Band bottom of a body-centred tetragonal array of antidots with space group I4₁

A particle in the infinite continuum has H = −∇²/(4π²) + V. The cell is spanned by perpendicular vectors of lengths 1, 1 and 1.5, with the extra translation (1/2, 1/2, 1/2). With centres in fractional coordinates, V = 3 in balls of radius 0.12 centred at (1/8, 0.7, 0.8), (0.2, 7/8, 0.55), (0.3, 5/8, 0.05) and (3/8, 0.8, 0.3); V = 3 in balls of radius 0.18 centred at (1/8, 0.2, 1/4), (0.2, 3/8, 1/2), (0.3, 1/8, 0) and (3/8, 0.3, 3/4); and V = 0 elsewhere. Bound its least energy E₀.

Bounds are rounded outwards (lower ones down, upper ones up), and each term in a sum's upper bound is rounded up. Percentage widths come from the printed numbers.

The balls fill f = 8×(4π/3)×0.12³/1.5 ≈ 0.038604 and 8×(4π/3)×0.18³/1.5 ≈ 0.13029 of the cell. So ⟨V⟩ ≈ 0.50668, its variance is σ² ≈ 1.2633, and 0 ≤ E₀ ≤ 0.507. Wave vectors are listed in the reciprocal basis, so exp(2πi G·r) is periodic for integers G = (h, j, l) with h + j + l even, and |G|² = h² + j² + (4/9)l². The ground state is periodic, and every wave but the constant has kinetic energy t = |G|² ≥ 13/9. Temple's bound is ⟨V⟩ − σ²/(13/9 − ⟨V⟩) ≥ −0.85, no better than min V. Capping all those t at 13/9 lowers H to 13/9 + V minus 13/9 times the projector on the constant. So E is a lower bound if 13/9 + V − E is positive, with harmonic mean at least 13/9. At E = 0.171 that mean is 1/(0.038604/(13/9 + 2.829) + 0.13029/(13/9 + 2.829) + 0.831106/(13/9 − 0.171)) ≈ 1.4447.

The Fourier coefficients are V(G) = Σ V f F S, where F = 3(sin x − x cos x)/x³ at x = 2π|G| × radius, and S is the mean of exp(−2πi G·r) over the centres. Let w sum |V(G)|² over a set of equivalent G, so that by Parseval the w total σ². Among the first shells, it vanishes for (0, 0, 2). Off the constant, H ≥ t, so by the Schur complement any E below 13/9 with Σ w/(t − E) ≤ ⟨V⟩ − E is a lower bound. Try E = 0.2, with F and w calculated from unrounded values:

G | count | t | x | F | S | w | w/(t − 0.2) ≤
(1, 0, 1) | 8 | 13/9 | 0.91, 1.36 | 0.920, 0.827 | −0.038 + 0.384i, −0.155 − 0.354i | 0.06635 | 0.0534
(1, 1, 0) | 4 | 2 | 1.07, 1.60 | 0.891, 0.766 | 0.672, −0.672 | 0.06979 | 0.0388
(1, 1, 2) | 8 | 34/9 | 1.47, 2.20 | 0.801, 0.593 | 0.177 − 0.128i, −0.219 | 0.0105 | 0.0030
(2, 0, 0) | 4 | 4 | 1.51, 2.26 | 0.790, 0.573 | −0.405, −0.405 | 0.06523 | 0.0172
(1, 0, 3) | 8 | 5 | 1.69, 2.53 | 0.743, 0.490 | −0.377 − 0.083i, −0.155 + 0.354i | 0.0602 | 0.0126
(2, 1, 1) | 8 | 49/9 | 1.76, 2.64 | 0.723, 0.456 | 0.221 + 0.428i, −0.078 + 0.476i | 0.1166 | 0.0223
(1, 2, 1) | 8 | 49/9 | 1.76, 2.64 | 0.723, 0.456 | −0.605 − 0.323i, −0.476 + 0.494i | 0.1765 | 0.0337

The remaining 0.698, or 55% of σ², has t ≥ 52/9 and adds at most 0.1252. The total, 0.3062, is under ⟨V⟩ − E ≥ 0.3066, so E₀ ≥ 0.2, which beats 0.171.

Now keep all waves below t = Λ, and write [g] for a function's matrix in them. Schur's bound subtracts ([V²] − [V]²)/(Λ − E) from [V]. Capping the kinetic energy at Λ replaces [V] by [1/(Λ + V − E)]⁻¹ − Λ + E, since a positive g is at least [1/g]⁻¹. Either way, E is a lower bound if t plus that matrix has no eigenvalue below E.

waves | Λ | Ritz (upper) | Schur | capped | width/(⟨V⟩ − E₀) | time
1 | 13/9 | 0.51 | −0.25 | 0.17 | 227% | 5 ms
15 | 34/9 | 0.45 | 0.17 | 0.27 | 120% | 7 ms
59 | 64/9 | 0.377 | 0.312 | 0.326 | 34% | 17 ms
153 | 121/9 | 0.362 | 0.340 | 0.343 | 13% | 82 ms
379 | 229/9 | 0.3584 | 0.3500 | 0.3505 | 5.3% | 0.5 s
975 | 421/9 | 0.3566 | 0.3532 | 0.3533 | 2.2% | 7.6 s

So 0.3533 ≤ E₀ ≤ 0.3566. The table's percentages take ⟨V⟩ − E₀ as 0.15008. From 153 waves on, the width falls about as Λ^−1.4. The Ritz state has kinetic energy 0.10, and 3.1% and 5.3% of its weight in the two sets of balls, which fill 3.9% and 13%.

Second-order perturbation theory has Σw/t ≈ 0.0459 + 0.0349 + 0.0028 + 0.0163 + 0.0120 + 0.0214 + 0.0324, plus at most 0.1209. Its energy, in [0.220, 0.341], is provably too low.

At other strengths:

V scaled by | ⟨V⟩ | capped, one wave | E₀ from 379 waves
−1 | −0.507 | −1.934 | [−0.840, −0.820]
0.25 | 0.127 | 0.086 | [0.1140, 0.1148]
1 | 0.507 | 0.171 | [0.3505, 0.3584]
4 | 2.027 | 0.221 | [0.729, 0.782]